Magnetization curves of an Ising model on the A15 lattice, with J₁, J₂, J₃ and J₆

The infinite A15 lattice has sites (0,0,0), (2,2,2) of type A and (0,2,−1), (2,−1,0), (2,1,0), (0,2,1), (−1,0,2), (1,0,2) of type B, repeated with periods (4,0,0), (0,4,0) and (0,0,4), with metric R² = x² + y² + z². Each site has a spin σ = ±1, and H = Σ J σᵢσⱼ, counting each pair once, with couplings labelled by symmetry class.

class | R² | example | pairs per site
1 | 4 | (2,−1,0) to (2,1,0), B–B | 3/4
2 | 5 | (0,0,0) to (2,1,0), A–B | 3
3 | 6 | (2,1,0) to (0,2,1), B–B | 3
6 | 14 | (−2,1,0) to (1,0,2), B–B | 6

Bound the least energy per site E₀ at each magnetization M from 0 to 1, for (J₁, J₂, J₃, J₆) = (12, 3, 4, 1), (20, 4, 13, 7) and (3, 1, 2, −2).

With spatial averages M = ⟨σ⟩ and C = ⟨σᵢσⱼ⟩, the energy per site is E = (3/4)J₁C₁ + 3J₂C₂ + 3J₃C₃ + 6J₆C₆. An inequality that holds in every state of a small cluster can be averaged over all the cluster's symmetry images. That makes it a linear constraint on these moments in any configuration, periodic or not. Below, a, b, c, … are the values on a cluster's sites, in order, and brackets give the classes of their pairs. Coexisting domains of two structures attain the chord between their points (M, E). Kanamori's method proves a chord to be E₀ by writing E minus the chord as a sum of nonnegative terms. Overall M = (M_A + 3M_B)/4.

For (12, 3, 4, 1), E = 9C₁ + 9C₂ + 12C₃ + 6C₆. A search of periodic cells suggests these structures, with moments (M_A, M_B, C₁, C₂, C₃, C₆):
I: σ = +1 only where x + y − z ≡ 1 mod 4 (8-site cell); (−1, 0, −1, 0, 0, 0); M = −1/4, E = −9
II: σ = −1 only where x − y + z ≡ 3 mod 4 (8-site cell); (1, 0, −1, 0, 0, 0); M = 1/4, E = −9
III: σ = −1 only where y + z ≡ 3 mod 4 (8-site cell); (1, 1/3, −1/3, 1/3, 0, 0); M = 1/2, E = 0
IV: σ = −1 only where 3x − 3y + 4z ≡ 1, 10 mod 12 (24-site cell); (1, 5/9, 1/9, 5/9, 1/9, 1/3); M = 2/3, E = 28/3
V: σ = −1 only where x ≡ 1 mod 4 (8-site cell); (1, 2/3, 1/3, 2/3, 1/3, 1/3); M = 3/4, E = 15
VI: σ = +1 everywhere; (1, 1, 1, 1, 1, 1); M = 1, E = 36

On the triangle a (2,−1,0), b (2,1,0), c (−1,0,2) [types BBB; ab in class 1; ac, bc in 6], ⟨(a+b+c)²⟩ = 3 + 2C₁ + 4C₆ ≥ 1, as the sum is odd, so L₁ = 1 + C₁ + 2C₆ ≥ 0.
On the triangle a (2,−1,0), b (2,1,0), c (1,0,2) [types BBB; ab in 1; ac, bc in 3], (a+b+c)² ≥ 1 gives L₂ = 1 + C₁ + 2C₃ ≥ 0.
On a (2,−1,0), b (0,0,0), c (2,1,0), d (−1,0,2), e (1,0,2) [types BABBB; ac, de in 1; ab, bc, bd, be in 2; ae, ce in 3; ad, cd in 6], ⟨(a+b+c+d+e)²⟩ = 5 + 4C₁ + 8C₂ + 4C₃ + 4C₆ ≥ 1, so L₃ = 1 + C₁ + 2C₂ + C₃ + C₆ ≥ 0.
Chord I–II is exact, as E + 9 = (3/4)L₁ + (15/4)L₂ + (9/2)L₃ ≥ 0.
On (0,0,0), (2,1,0) [types AB; in class 2], L₄ = ⟨(1−a)(1−b)⟩ = 1 − M_A − M_B + C₂ ≥ 0.
On the tetrahedron a (2,−1,0), b (2,1,0), c (−1,0,2), d (1,0,2) [types BBBB; ab, cd in 1; ad, bd in 3; ac, bc in 6], ⟨(a+b+c+d−1)²⟩ = 5 − 8M_B + 4C₁ + 4C₃ + 4C₆ ≥ 1, so L₅ = 1 − 2M_B + C₁ + C₃ + C₆ ≥ 0.
On the tetrahedron a (2,−1,0), b (2,1,0), c (1,0,2), d (3,0,2) [types BBBB; ab, cd in 1; ac, ad, bc, bd in 3], ⟨(a+b+c+d−1)²⟩ = 5 − 8M_B + 4C₁ + 8C₃ ≥ 1, so L₆ = 1 − 2M_B + C₁ + 2C₃ ≥ 0.
Chord II–III is exact, as E − (36M − 18) = 9L₄ + 6L₅ + 3L₆ ≥ 0.
On (2,−1,0), (2,1,0) [types BB; in class 1], L₇ = ⟨(1−a)(1−b)⟩ = 1 − 2M_B + C₁ ≥ 0.
On a (2,−1,0), b (2,1,0), c (0,2,1), d (1,0,2), e (3,0,2) [types BBBBB; ab, de in 1; ad, ae, bc, bd, be, cd in 3; ac, ce in 6], ⟨(a+b+c+d+e−2)²⟩ = 9 − 20M_B + 4C₁ + 12C₃ + 4C₆ ≥ 1, so L₈ = 2 − 5M_B + C₁ + 3C₃ + C₆ ≥ 0.
On a (0,2,−1), b (2,−1,0), c (2,1,0), d (0,2,1), e (−1,0,2), f (1,0,2) [types BBBBBB; ad, bc, ef in 1; ac, bf, cd, cf, de, df in 3; ab, ae, af, bd, be, ce in 6], ⟨(a+b+c+d+e+f−3)²⟩ = 15 − 36M_B + 6C₁ + 12C₃ + 12C₆ ≥ 1, so L₉ = 7 − 18M_B + 3C₁ + 6C₃ + 6C₆ ≥ 0.
Chord III–IV is exact, as E − (56M − 28) = 9L₄ + (9/2)L₇ + 3L₈ + (1/2)L₉ + 5(1 − M_A) ≥ 0.
On (2,1,0), (0,2,1) [types BB; in class 3], L₁₀ = ⟨(1−a)(1−b)⟩ = 1 − 2M_B + C₃ ≥ 0.
Chord IV–V is exact, as E − (68M − 36) = 9L₄ + 6L₇ + L₉ + 6L₁₀ + 8(1 − M_A) ≥ 0.
On (−2,1,0), (1,0,2) [types BB; in class 6], L₁₁ = ⟨(1−a)(1−b)⟩ = 1 − 2M_B + C₆ ≥ 0.
Chord V–VI is exact, as E − (84M − 48) = 9L₄ + 9L₇ + 12L₁₀ + 6L₁₁ + 12(1 − M_A) ≥ 0.

So in a field, with energy E − hM, M = 1/4 for 0 < h < 36, M = 1/2 for 36 < h < 56, M = 2/3 for 56 < h < 68, M = 3/4 for 68 < h < 84 and M = 1 for h > 84. A linear program at fixed M also bounds E₀, starting from the range that the one-site moments leave each term alone (Fréchet's inequalities). The table gives its bound at the M of II, III, IV and V as larger clusters are admitted, and the worst gap there, relative to the 45/4 by which II beats a random arrangement with the same M, which has E = 9/4.

M | 1/4 | 1/2 | 2/3 | 3/4 | gap
each term alone (Fréchet) | −27 | −6 | 8 | 15 | 160%
plus L on ≤ 3 sites | −15 | −6 | 8 | 15 | 53%
plus L on ≤ 4 sites | −9 | 0 | 8 | 15 | 12%
plus L on ≤ 5 sites | −9 | 0 | 80/9 | 15 | 4.0%
plus L on ≤ 6 sites | −9 | 0 | 28/3 | 15 | 0

For (20, 4, 13, 7), E = 15C₁ + 12C₂ + 39C₃ + 42C₆. The candidates are:
VII: σ = +1 only at (2,3,0), (1,0,2), (3,0,2), with periods (4,0,0), (0,4,0), (0,0,4) (8-site cell); (−1, 0, 1/3, 0, −1/3, −1/3); M = −1/4, E = −22
VIII: σ = −1 only at (2,3,0), (1,0,2), (3,0,2), with periods (4,0,0), (0,4,0), (0,0,4) (8-site cell); (1, 0, 1/3, 0, −1/3, −1/3); M = 1/4, E = −22
IX: σ = −1 only where x ≡ 1 mod 2 (8-site cell); (1, 1/3, 1, 1/3, −1/3, −1/3); M = 1/2, E = −8
V: M = 3/4, E = 40
VI: M = 1, E = 108

On (0,2,−1), (−2,−1,0), (1,0,2) [types BBB; all pairs in class 6], (a+b+c)² ≥ 1 gives L₁₂ = 1 + 3C₆ ≥ 0.
On the sites of L₈, ⟨(a+b+c+d+e)²⟩ = 5 + 4C₁ + 12C₃ + 4C₆ ≥ 1, so L₁₃ = 1 + C₁ + 3C₃ + C₆ ≥ 0.
On a (0,2,−1), b (2,−1,0), c (0,0,0), d (2,1,0), e (0,2,1), f (−1,0,2), g (1,0,2) [types BBABBBB; ae, bd, fg in 1; ac, bc, cd, ce, cf, cg in 2; ad, bg, de, dg, ef, eg in 3; ab, af, ag, be, bf, df in 6], ⟨(a+b+c+d+e+f+g)²⟩ = 7 + 6C₁ + 12C₂ + 12C₃ + 12C₆ ≥ 1, so L₁₄ = 1 + C₁ + 2C₂ + 2C₃ + 2C₆ ≥ 0.
Chord VII–VIII is exact, as E + 22 = 7L₁₂ + 9L₁₃ + 6L₁₄ ≥ 0.
On (2,1,0), (0,2,1), (1,0,2) [types BBB; all pairs in class 3], (a+b+c)² ≥ 1 gives L₁₅ = 1 + 3C₃ ≥ 0.
On the sites of L₉, ⟨(a+b+c+d+e+f−1)²⟩ = 7 − 12M_B + 6C₁ + 12C₃ + 12C₆ ≥ 1, so L₁₆ = 1 − 2M_B + C₁ + 2C₃ + 2C₆ ≥ 0.
Chord VIII–IX is exact, as E − (56M − 36) = 12L₄ + 4L₁₂ + 3L₁₅ + 15L₁₆ + 2(1 − M_A) ≥ 0.
Chord IX–V is exact, as E − (192M − 104) = 12L₄ + 5L₉ + 9L₁₀ + 12L₁₁ + 36(1 − M_A) ≥ 0.
Chord V–VI is exact, as E − (272M − 164) = 12L₄ + 15L₇ + 39L₁₀ + 42L₁₁ + 56(1 − M_A) ≥ 0.
So M = 1/4 for 0 < h < 56, M = 1/2 for 56 < h < 192, M = 3/4 for 192 < h < 272 and M = 1 for h > 272.

For (3, 1, 2, −2), E = (9/4)C₁ + 3C₂ + 6C₃ − 12C₆. The candidates are:
X: σ = +1 only at (1,0,−2), (2,2,−2), (−2,−1,0), (0,0,0), (4,0,0), (0,4,0), (2,5,0), (0,2,1), (2,−2,2), (3,0,2), (−2,2,2), (2,2,2), (0,−2,3), (0,0,4), with periods (4,4,4), (4,−4,4), (−4,4,4) (32-site cell); (1, −1/2, 0, −1/2, 0, 1/2); M = −1/8, E = −15/2
XI: σ = −1 only at (1,0,−2), (2,2,−2), (−2,−1,0), (0,0,0), (4,0,0), (0,4,0), (2,5,0), (0,2,1), (2,−2,2), (3,0,2), (−2,2,2), (2,2,2), (0,−2,3), (0,0,4), with periods (4,4,4), (4,−4,4), (−4,4,4) (32-site cell); (−1, 1/2, 0, −1/2, 0, 1/2); M = 1/8, E = −15/2
XII: σ = −1 on type A and σ = +1 on type B; (−1, 1, 1, −1, 1, 1); M = 1/2, E = −27/4
VI: M = 1, E = −3/4

On (2,1,0), (0,−2,1), (3,0,2) [types BBB; ac in 3; ab, bc in 6], (a−b+c)² ≥ 1 gives L₁₇ = 1 + C₃ − 2C₆ ≥ 0.
On (0,0,0), (2,1,0), (0,2,1) [types ABB; ab, ac in 2; bc in 3], (a+b+c)² ≥ 1 gives L₁₈ = 1 + 2C₂ + C₃ ≥ 0.
On the sites of L₁, (a+b−c)² ≥ 1 gives L₁₉ = 1 + C₁ − 2C₆ ≥ 0.
On a (1,0,−2), b (0,2,−1), c (−2,−1,0), d (2,−1,0), e (0,0,0), f (2,1,0), g (0,2,1), k (−1,0,2), l (1,0,2) [types BBBBABBBB], add these lines, whose means follow the arrows:
  2df + bg + kl → 4C₁
  4ae + 3(de + el) + 2ef + be + eg + ek − ce → 14C₂
  4ad + 3dl + 2(ab + af + fl) + ck + gk + gl → 16C₃
  −(bk + bl + cg + cl + dg + dk) − 2(ac + bc) → −10C₆
  2al − 2cd → 0, in a further class 7, with R² = 16
Over 2⁹ states the least sum is −12, so L₂₀ = 6 + 2C₁ + 7C₂ + 8C₃ − 5C₆ ≥ 0.
Chord X–XI is exact, as E + 15/2 = (117/32)L₁₇ + (27/32)L₁₈ + (15/8)L₁₉ + (3/16)L₂₀ ≥ 0.
On the tetrahedron a (0,0,0), b (2,1,0), c (0,2,1), d (1,0,2) [types ABBB; ab, ac, ad in 2; bc, bd, cd in 3], ⟨(a+b+c+d−1)²⟩ = 5 − 2M_A − 6M_B + 6C₂ + 6C₃ ≥ 1, so L₂₁ = 2 − M_A − 3M_B + 3C₂ + 3C₃ ≥ 0.
Chord XI–XII is exact, as E − (2M − 31/4) = (15/4)L₁₇ + (3/4)L₁₈ + (9/4)L₁₉ + (1/2)L₂₁ ≥ 0.
Chord XII–VI is exact, as E − (12M − 51/4) = 3L₄ + (9/4)L₇ + (3/4)L₁₀ + (21/4)L₁₇ + (3/2)(1 − C₆) ≥ 0.
So M = 1/8 for 0 < h < 2, M = 1/2 for 2 < h < 12 and M = 1 for h > 12. At M = 1/8 the linear program's bound, with Fréchet's inequalities always kept, drops from −15/2 to −333/28 without L₁₇, −63/8 without L₁₈ and −81/8 without L₁₉. No other single L matters there.

The searches whose results were kept took 0.6 s, with candidate clusters and inequalities already listed.